Choosing N-representability conditions beyond P, Q and G: 8 electrons in 8 orbitals of the cation [CH+]=C=C=O

The cation C₃HO⁺ (SMILES [CH+]=C=C=O, with its heavy atoms numbered from the left). It lies along z. Bond lengths in Å: C1–C2 1.22; C2–C3 1.34; C3–O 1.11. We keep 8 electrons in 8 localized RHF/6-31G* orbitals, and freeze the other 18. Filled in the mean field: 1 = σ(C2–C3), 2 = πx(C3–O), 3 = πy(C3–O), 4 = πx(C1–C2). Empty: 5 = πx*(C3–O), 6 = πy*(C3–O), 7 = πx*(C1–C2), 8 = σ*(C2–C3).

H = Σ h_pq E_pq + ½ Σ (pq|rs)(E_pq E_rs − δ_qr E_ps), where E_pq = a_p†a_q + b_p†b_q, and a and b annihilate up and down electrons. Our bounds are for this finite model, defined by these rounded integrals, with h_pq = h_qp, (pq|rs) = (qp|rs) = (rs|pq) and all others zero. Repulsion integrals under 15 were replaced by their mean field. All energies are in millihartree.
h11 = −4276, h22 = −3873, h33 = −3866, h44 = −2896, h55 = −3433, h66 = −3452, h77 = −2322, h88 = −2971, h18 = 173, h24 = −197, h25 = 31, h27 = −89, h36 = 23, h45 = −202, h47 = 420, h57 = 46
(11|11) = 761, (11|22) = 353, (11|33) = 353, (11|44) = 420, (11|55) = 486, (11|66) = 486, (11|77) = 372, (11|88) = 718, (22|22) = 648, (22|33) = 592, (22|44) = 224, (22|55) = 532, (22|66) = 497, (22|77) = 197, (22|88) = 356, (33|33) = 648, (33|44) = 221, (33|55) = 497, (33|66) = 532, (33|77) = 195, (33|88) = 356, (44|44) = 469, (44|55) = 299, (44|66) = 289, (44|77) = 468, (44|88) = 443, (55|55) = 558, (55|66) = 514, (55|77) = 258, (55|88) = 488, (66|66) = 558, (66|77) = 252, (66|88) = 488, (77|77) = 522, (77|88) = 399, (88|88) = 736
(14|14) = 35, (15|15) = 35, (16|16) = 35, (17|17) = 23, (18|18) = 152, (23|23) = 28, (25|25) = 142, (36|36) = 142, (45|45) = 39, (47|47) = 128, (48|48) = 22, (56|56) = 22, (58|58) = 35, (68|68) = 35, (78|78) = 24
(11|18) = −19, (11|24) = 33, (11|25) = 101, (11|36) = 101, (11|45) = 28, (11|47) = −129, (11|57) = 30, (22|18) = −66, (22|24) = 22, (22|25) = −111, (22|27) = 44, (22|36) = −95, (22|45) = 61, (22|47) = −40, (22|57) = −17, (33|18) = −66, (33|24) = 20, (33|25) = −95, (33|27) = 39, (33|36) = −111, (33|45) = 56, (33|47) = −39, (44|18) = 64, (44|25) = 51, (44|27) = −16, (44|36) = 47, (44|45) = −52, (44|47) = −30, (44|57) = 31, (55|18) = −88, (55|24) = 35, (55|27) = 26, (55|45) = 65, (55|47) = −66, (66|18) = −88, (66|24) = 30, (66|27) = 24, (66|45) = 55, (66|47) = −61, (77|18) = 73, (77|24) = −23, (77|25) = 40, (77|27) = −26, (77|36) = 38, (77|45) = −59, (77|47) = 32, (77|57) = 23, (88|24) = 27, (88|25) = 99, (88|36) = 99, (88|47) = −133, (88|57) = 40
(12|15) = 16, (12|58) = −16, (13|16) = 16, (13|68) = −16, (14|15) = 18, (14|17) = −27, (14|48) = 16, (14|58) = −26, (14|78) = −23, (15|58) = −30, (16|68) = −30, (17|48) = −17, (17|58) = 16, (17|78) = 22, (18|24) = −20, (18|25) = −28, (18|36) = −28, (18|45) = −54, (18|47) = −32, (18|57) = 22, (23|56) = 17, (24|25) = 17, (24|45) = 16, (25|27) = −17, (25|36) = 115, (27|36) = −15, (27|47) = −16, (47|57) = −27, (48|78) = −21

How cheaply can we bound the energy E of the lowest singlet to within 2? The variational 2-RDM (two-electron reduced density matrix) lower bound, or bootstrap, is a semidefinite program. Its unknowns are the one- and two-body moments (expectation values), and it minimizes ⟨H⟩ under conditions that the true state meets. The moments that it finds, the minimizer, need not be those of any state. They can be taken real, and averaged over spin rotations and the changes of orbitals' signs that leave H unchanged. We start with the sum rules ⟨N⟩ = 8, ⟨E_pq N⟩ = 8⟨E_pq⟩ and ⟨S²⟩ = 0, and with ⟨O†O⟩ ≥ 0 for every O that removes two electrons (the P condition), adds two (Q) or moves one (G). At each step we try further conditions, going on to larger ones, up to a limit, if none gains much. We shortlist them by their results, and from that list keep the cheapest that meets the target, or else the cheapest that gains at least two thirds as much as the best.

For orbital 1, say, α1 = a1†a1, β1 = b1†b1, α1′ = 1 − α1, n1 = E11, m1 = 2 − n1, S1 is its spin, and z1 and s1 project on zero and single occupation. A configuration lists the number of electrons in each orbital. The upper bound comes from a truncated configuration-interaction (CI) trial state, here multireference CISD (up to two electrons moved from 22220000, 22200020 or 21121100), at −18877.44. Its main configurations, with their weights rounded down, are 22220000 91.3%, 22200020 2.5%, 21121100 2.0%, 20222000 1.0%, 22020200 0.88%, 02220002 0.25%. We build several such states with the help of full CI, which is affordable here, and pick one with a small error. Full CI also guides the search, by showing how much is left to gain. Numbers are computed in floating point unless they are called proved. Proved bounds are rounded outwards. Unproved energies and gains can be off by 1 in their last digit, as we round them so that they add up. Working uses the printed numbers, an expectation value given without working uses the unrounded moments, and a 0 may be a small number rounded.

Step 1. P, Q and G give −18890.38, which leaves a gap of 12.94. We show a few of the moments, rounded, in units of 10⁻⁴. We mostly pick ones that differ a lot from the trial state's, or that a test below depends on.
moment | meaning | trial state | minimizer
z1 | σ(C2–C3) empty | 32 | 64
m3m4 | holes in πy(C3–O) times holes in πx(C1–C2) | 24 | 383
m4n6 | holes in πx(C1–C2) times electrons in πy*(C3–O) | 24 | 340
S1·S8 | spin correlation of σ(C2–C3) and σ*(C2–C3) | −24 | −33
E52² | a pair from πx(C3–O) to πx*(C3–O) | −2046 | −2365
E41E87 | electrons from σ(C2–C3) to πx(C1–C2) and from πx*(C1–C2) to σ*(C2–C3) | 108 | 214
E62E53 | electrons from πx(C3–O) to πy*(C3–O) and from πy(C3–O) to πx*(C3–O) | 1430 | 1902
Against the trial state, the minimizer changes the terms of H that move no electrons by +23.0. Among the others, it saves most on moving two electrons from πx(C3–O) and πy(C3–O) to πx*(C3–O) and πy*(C3–O) (−5.5), then a pair from πx(C3–O) to πx*(C3–O) (−4.5), then two electrons from σ(C2–C3) and πx(C1–C2) to πx*(C3–O) and σ*(C2–C3) (−4.1).
With K = n5 + n6 + n7 + n8 electrons excited, ⟨K(K − 1)⟩/⟨K⟩ would be 1 for double excitations alone. It is 1.08 in the trial state and 2.02 in the minimizer, whose excitations come in larger bunches.

To find the numbered tests, we scan thousands of simple inequalities at the minimizer, and pick a few that it breaks, favouring short ones with a large estimated gain.

(1) The spin of σ*(C2–C3) can couple to σ(C2–C3) only while that holds one electron, and S1·S8 is −¾ in a singlet and ¼ in a triplet. So S1·S8 ≥ −¾ s1.
⟨¾ s1 + S1·S8⟩ = ¾(33) + (−33) = −8.25, which is impossible. The trial state gives 5.6.

Erdahl's T2 condition is ⟨O†O + OO†⟩ ≥ 0 for any sum O of products of a creator followed by two annihilators. The three-body terms cancel.
(2) This tests the amplitude for moving two electrons from σ(C2–C3) and πx*(C1–C2) to πx(C1–C2) and σ*(C2–C3) with the T2 operators u = b1†a1a8 and v = b4†a1a7, writing (u,v) for ⟨u†v + vu†⟩.
(u,u) = ⟨α1β1′α8 + α1′β1α8′⟩ = ⟨α1′ − α1′β1′ − α1′α8 + β1′α8⟩ = 80 − 64 − 74 + 51 = −7, which is already impossible
(v,v) = ⟨α1β4′α7 + α1′β4α7′⟩ = ⟨α1′ − α1′β4′ − α1′α7 + β4′α7⟩ = 80 − 38 − 29 + 337 = 350
(u,v) = ⟨−a8†b4†b1a7⟩ = −62
For O = 8u + v, (O,O) = 64(−7) + 350 + 16(−62) = −1090, which is impossible. The trial state gives 111.

T1 is like T2, but for products of three annihilators. Braces limit O to some orbitals. Three sets in braces give the orbitals for each of O's three factors. Doublet or quartet limits O to that spin. We can ask that a few orbitals have a positive reduced density matrix, with only the electron numbers and spins that the other orbitals can complete. Its higher moments are new unknowns, shared with any other condition on those orbitals.
A condition's cost is its number of Lagrange multipliers: one for an equation or inequality, and r(r + 1)/2 for each spin block with r rows, which makes 6304 for P, Q and G. Its least eigenvalue is that of its matrix at the current minimizer, in the moments' units, with a row for each distinct product of operators. Its gain is the rise in the bound when we add it and solve again. A density matrix has a row for each allowed state. Higher moments are chosen to make the least eigenvalue as large as possible, even where kept conditions share them.
To search for good orbitals for a type of condition, we estimate the gains of many choices, solve with up to three of the most promising, and list the best. Other candidates may just take the orbitals of a numbered test. In all we solve with 14 conditions, and list 9.
condition | cost | least eigenvalue | gain
(2) alone | 1 | – | 0.59
density matrix of {1,8} | 15 | −1.5 | 0.16
T2 on {1,4}†{1}{7,8} | 46 | −16 | 0.59
(1) for every choice of orbitals | 56 | – | 0.17
T2 on {4,5,7}†{2}{4,5,7} | 216 | −19 | 0.47
T1 on {2,4,5,7} | 220 | −60 | 1.88
T1 on {1,8}{1,8}{2,4,5,6,7} | 225 | −29 | 1.50
quartet T2 on {2,4,5,7} | 300 | −53 | 1.69
doublet T2 on {4,5,7}†{2,5}{2,4,5,7} | 666 | −41 | 0.49
We keep T1 on {2,4,5,7}, and the gap falls to 11.06.

Step 2.
moment | meaning | trial state | minimizer
z1 | σ(C2–C3) empty | 32 | 66
m1m3 | holes in σ(C2–C3) times holes in πy(C3–O) | 7 | 158
m3n7 | holes in πy(C3–O) times electrons in πx*(C1–C2) | 35 | 351
m4n6 | holes in πx(C1–C2) times electrons in πy*(C3–O) | 24 | 329
E63² | a pair from πy(C3–O) to πy*(C3–O) | −1868 | −2160
⟨K(K − 1)⟩/⟨K⟩ is 1.90, against 1.08 in the trial state.

(3) W = 2 S1·S8 − S1·S5 vanishes unless σ(C2–C3) has an unpaired electron. If only orbital 8 has one too, W ≥ −3/2, and if only 5 has, W ≥ −¼. If both have, W is ¼ in the quartet and −¼ ± ½√7 in the doublets. So, rounding down, W ≥ −(13/8) s1.
⟨(13/8) s1 + 2 S1·S8 − S1·S5⟩ = (13/8)(31) + 2(−30) − 19 ≈ −28.6, which is impossible. The trial state gives 15.5.

(4) X = β3′ + α8 − α1′ takes integer values, so X(X − 1) ≥ 0.
⟨½X(X − 1)⟩ = ⟨α1′ − α1′β3′ − α1′α8 + β3′α8⟩ = 82 − 39 − 72 + 9 = −20, which is impossible. The trial state gives 7.3.

We solve with 14 conditions, and list 9.
condition | cost | least eigenvalue | gain
density matrix of {1,5,8} | 105 | −1.9 | 0.51
density matrix of {1,3,8} | 105 | −2.2 | 0.62
doublet T2 on {1,8}†{1,8}{4,7} | 136 | −30 | 0.85
T2 on {1,3,4}†{1}{5,7,8} | 216 | −24 | 0.88
T1 on {1,4,7,8} | 220 | −22 | 0.89
quartet T2 on {1,4,7,8} | 300 | −22 | 1.23
quartet T2 on {2,4,5,7} | 300 | −14 | 0.26
(3) for every choice of orbitals | 336 | – | 0.16
T1 on {1,4,8}{5,7,8}{1,4,5,7} | 721 | −36 | 1.69
The last addition has cut the gain of quartet T2 on {2,4,5,7} from 1.69 to 0.26. We keep quartet T2 on {1,4,7,8}, and the gap falls to 9.83.

Step 3.
moment | meaning | trial state | minimizer
m1m3 | holes in σ(C2–C3) times holes in πy(C3–O) | 7 | 176
m1n6 | holes in σ(C2–C3) times electrons in πy*(C3–O) | 17 | 232
m3n7 | holes in πy(C3–O) times electrons in πx*(C1–C2) | 35 | 339
n6n7 | electrons in πy*(C3–O) times electrons in πx*(C1–C2) | 36 | 321
E62E53 | electrons from πx(C3–O) to πy*(C3–O) and from πy(C3–O) to πx*(C3–O) | 1430 | 1828
⟨K(K − 1)⟩/⟨K⟩ is 1.87, against 1.08 in the trial state.

(5) X = β6 + α8 − α1′ takes integer values, so X(X − 1) ≥ 0.
⟨½X(X − 1)⟩ = ⟨α1′ − α1′β6 − α1′α8 + β6α8⟩ = 83 − 63 − 68 + 26 = −22, which is impossible. The trial state gives 4.9. Mixing in 22/26.9 ≈ 82% of the trial state would repair it, so alone it can close at most that much of the gap.

(6) This tests the amplitude for moving two electrons from πy(C3–O) and πy*(C3–O) to σ(C2–C3) and σ*(C2–C3) with the T2 operators u = b3†a1a8 and v = b1†a1a6.
(u,u) = ⟨α1β3′α8 + α1′β3α8′⟩ = ⟨α1′ − α1′β3′ − α1′α8 + β3′α8⟩ = 83 − 49 − 68 + 10 = −24, which is already impossible
(v,v) = ⟨α1β1′α6 + α1′β1α6′⟩ = ⟨α1′ − α1′β1′ − α1′α6 + β1′α6⟩ = 83 − 61 − 53 + 63 = 32
(u,v) = ⟨−a8†b1†b3a6⟩ = −13
For O = 3u + v, (O,O) = 9(−24) + 32 + 6(−13) = −262, which is impossible. The trial state gives 77. So alone it can close at most 262/339 ≈ 77% of the gap.

We solve with 27 conditions, and list 12. From a long list like this one we also drop some at random, but never the best of all.
condition | cost | least eigenvalue | gain
(6) alone | 1 | – | 0.14
(5) alone | 1 | – | 0.11
(6) with any coefficients | 3 | −27 | 0.15
density matrix of {1,6,8} | 105 | −3.3 | 0.44
doublet T2 on {1,8}†{1,8}{3,6} | 136 | −27 | 0.26
T1 on {1,4,8}{5,7,8}{1,4,5,7} | 721 | −32 | 0.89
T1 on {1,4,5,6,8} | 875 | −38 | 1.15
density matrix of {1,5,6,8} | 945 | −0.88 | 1.22
quartet T2 on {2,4,5,7}†{1,4,5,7,8}{2,4,5,7,8} | 1830 | −34 | 0.95
density matrices of {1,3,6,8} and {1,5,6,8} | 1890 | −1.0 | 1.67
T1 on {1,4,5,6,7,8} | 2695 | −39 | 2.07
quartet T2 on {1,2,3,5,6,8} | 4095 | −38 | 1.09
We keep the density matrices of {1,3,6,8} and {1,5,6,8}, and the gap falls to 8.16.

Step 4.
moment | meaning | trial state | minimizer
m3m4 | holes in πy(C3–O) times holes in πx(C1–C2) | 24 | 459
m3n6 | holes in πy(C3–O) times electrons in πy*(C3–O) | 635 | 753
m4n6 | holes in πx(C1–C2) times electrons in πy*(C3–O) | 24 | 456
n6n7 | electrons in πy*(C3–O) times electrons in πx*(C1–C2) | 36 | 425
E63² | a pair from πy(C3–O) to πy*(C3–O) | −1868 | −2131
Against the trial state, the minimizer changes the terms of H that move no electrons by +17.3. Among the others, it saves most on moving a pair from πy(C3–O) to πy*(C3–O) (−3.7), then two electrons from πx(C3–O) and πy(C3–O) to πx*(C3–O) and πy*(C3–O) (−3.6), then a pair from πx(C3–O) to πx*(C3–O) (−3.5).
⟨K(K − 1)⟩/⟨K⟩ is 1.80, against 1.08 in the trial state.

(7) This tests the amplitude for moving an electron from πx*(C3–O) to πx*(C1–C2) with the T2 operators u = a5†a3a6, v = a7†a3a6 and w = b3†a3b4.
(u,u) = ⟨α3α5′α6 + α3′α5α6′⟩ = ⟨α6 + α3′α5 − α3′α6 − α5α6⟩ = 260 + 84 − 251 − 91 = 2
(v,v) = ⟨α3α6α7′ + α3′α6′α7⟩ = ⟨α6 − α3′α6 + α3′α7 − α6α7⟩ = 260 − 251 + 95 − 96 = 8
(w,w) = ⟨α3β3′β4 + α3′β3β4′⟩ = ⟨β3′ − α3′β3′ + α3′β4′ − β3′β4′⟩ = 252 − 125 + 123 − 106 = 144
(u,v) = ⟨a7†a5α3′ − a7†a5α6⟩ = −20 − (−1) = −19
(u,w) = ⟨a6†b3†b4a5⟩ = 13
(v,w) = ⟨a7†b4†b3a6⟩ = 2
For O = 6u + 5v − w, (O,O) = 36(2) + 25(8) + 144 + 60(−19) − 12(13) − 10(2) = −900, which is impossible. The trial state gives 281. So alone it can close at most 900/1181 ≈ 76% of the gap.

We solve with 7 conditions, and list 5.
condition | cost | least eigenvalue | gain
(7) alone | 1 | – | 0.07
(7) with any coefficients | 6 | −15 | 0.11
doublet T2 on {3,6}†{2,5}{2,4,5,7} | 300 | −29 | 0.19
T1 on {1,2,8}{5,7,8}{1,4,5,8} | 1299 | −25 | 1.03
T1 on {1,2,4,5,7,8} | 2695 | −34 | 1.96
We keep T1 on {1,2,4,5,7,8}, and the gap falls to 6.20.

Step 5.
moment | meaning | trial state | minimizer
m3m4 | holes in πy(C3–O) times holes in πx(C1–C2) | 24 | 454
m4n6 | holes in πx(C1–C2) times electrons in πy*(C3–O) | 24 | 463
n6n7 | electrons in πy*(C3–O) times electrons in πx*(C1–C2) | 36 | 423
E63² | a pair from πy(C3–O) to πy*(C3–O) | −1868 | −2140
E63E25 | electrons from πy(C3–O) to πy*(C3–O) and from πx*(C3–O) to πx(C3–O) | 629 | 726
⟨K(K − 1)⟩/⟨K⟩ is 1.72, against 1.08 in the trial state.

(8) This tests the amplitude for moving two electrons from πy(C3–O) and πx*(C3–O) to πx(C3–O) and πy*(C3–O) with the T2 operators u = a6†a5a7, v = a3†a2a7 and w = a6†a4a7.
(u,u) = ⟨α5α6′α7 + α5′α6α7′⟩ = ⟨α6 − α5α6 + α5α7 − α6α7⟩ = 259 − 91 + 27 − 99 = 96
(v,v) = ⟨α2α3′α7 + α2′α3α7′⟩ = ⟨α2′ − α2′α3′ − α2′α7 + α3′α7⟩ = 321 − 72 − 66 + 95 = 278
(w,w) = ⟨α4α6′α7 + α4′α6α7′⟩ = ⟨α7 + α4′α6 − α4′α7 − α6α7⟩ = 366 + 111 − 321 − 99 = 57
(u,v) = ⟨a2†a6†a5a3⟩ = −176
(u,w) = ⟨−a5†a4α6 + a5†a4α7⟩ = −(−25) + 11 = 36
(v,w) = ⟨a2†a6†a4a3⟩ = −10
For O = 3u + 2v − w, (O,O) = 9(96) + 4(278) + 57 + 12(−176) − 6(36) − 4(−10) = −255, which is impossible. The trial state gives 274. So alone it can close at most 255/529 ≈ 48% of the gap.

T2′ extends T2 by letting each of its two squares add its own single annihilators, on any of the same orbitals, to O.
We solve with 18 conditions, and list 12.
condition | cost | least eigenvalue | gain
(8) alone | 1 | – | 0.05
T2 on {3,6}†{7}{2,4,5} | 99 | −38 | 0.13
density matrices of {1,2,8}, {3,4,7}, {3,5,6} and {4,6,7} | 420 | −4.2 | 0.12
T2 on {3,6}†{4,5,7}{2,4,5,7} | 543 | −57 | 0.29
T1 on {3,6}{2,4,5,7}{2,3,4,5,6,7} | 1312 | −59 | 0.51
quartet T2 on {2,4,5,7}†{1,3,4,5,6,7}{2,3,4,5,6,7} | 3570 | −54 | 0.51
quartet T2 on {2,4,5,7}†{1,3,4,5,6,7,8}{2,3,4,5,6,7,8} | 6328 | −54 | 0.52
doublet T2 on {2,3,4,5,6,7}†{2,3,6}{4,5,6,7} | 9591 | −94 | 0.65
T2′ on {2,3,4,5,6} | 10455 | −138 | 0.52
T2 on {2,3,4,5,6,7}†{2,3,6}{4,5,6,7} | 11802 | −94 | 0.67
all of T1 | 15792 | −62 | 0.91
T2 on {1,2,3,4,5,6,7,8}†{2,3,5,6}{1,2,3,4,5,7} | 59268 | −102 | 1.37
We keep T2 on {1,2,3,4,5,6,7,8}†{2,3,5,6}{1,2,3,4,5,7}, and the gap falls to 4.83.

Step 6.
moment | meaning | trial state | minimizer
m2 | holes in πx(C3–O) | 548 | 614
n5 | electrons in πx*(C3–O) | 549 | 621
n7 | electrons in πx*(C1–C2) | 656 | 721
E63² | a pair from πy(C3–O) to πy*(C3–O) | −1868 | −2039
E52E63 | electrons from πx(C3–O) to πx*(C3–O) and from πy(C3–O) to πy*(C3–O) | −2838 | −2925

condition | cost | least eigenvalue | gain
all of T1 | 15792 | −4.9 | 0.30
doublet T2 on {1,2,4,5,7,8}†{1,4,5,7,8}{1,2,4,5,7,8} | 22155 | −11 | 0.71
quartet T2 | 25200 | −3.0 | 0.29
We keep doublet T2 on {1,2,4,5,7,8}†{1,4,5,7,8}{1,2,4,5,7,8}, and the gap falls to 4.12.

In one more step we solve with 2 conditions, but the one that we would keep narrows the gap by only 4%. We stop without it.

These six additions cost 86528, and fall short of the target. Leaving out each addition in turn would lose 0.00, 0.00, 0.49, 0.19, 1.07 and 0.71. For comparison, P, Q and G would leave 5.74 with all of T1 at a cost of 15792, or 1.99 with all of T2′ at a cost of 164856.

For the conditions that we kept, the Lagrange multipliers write H as a constant plus terms with nonnegative expectation values (a sum-of-squares certificate, too long to print). Rounding them and the trial state, checking in exact arithmetic and rounding the result outwards proves −18881.56 ≤ E ≤ −18877.43.
Evaluating the certificate in the trial state shows where the remaining gap is, rounded so as to add up: 0.20 in P, 0.22 in Q, 1.82 in G, 0.19 in the density matrices of {1,3,6,8} and {1,5,6,8}, 0.21 in T1 on {1,2,4,5,7,8}, 0.80 in T2 on {1,2,3,4,5,6,7,8}†{2,3,5,6}{1,2,3,4,5,7} and 0.68 in doublet T2 on {1,2,4,5,7,8}†{1,4,5,7,8}{1,2,4,5,7,8}. The other conditions have under 0.01 each. Full CI gives −18878.73, so 1.29 of the gap is the trial state's own error.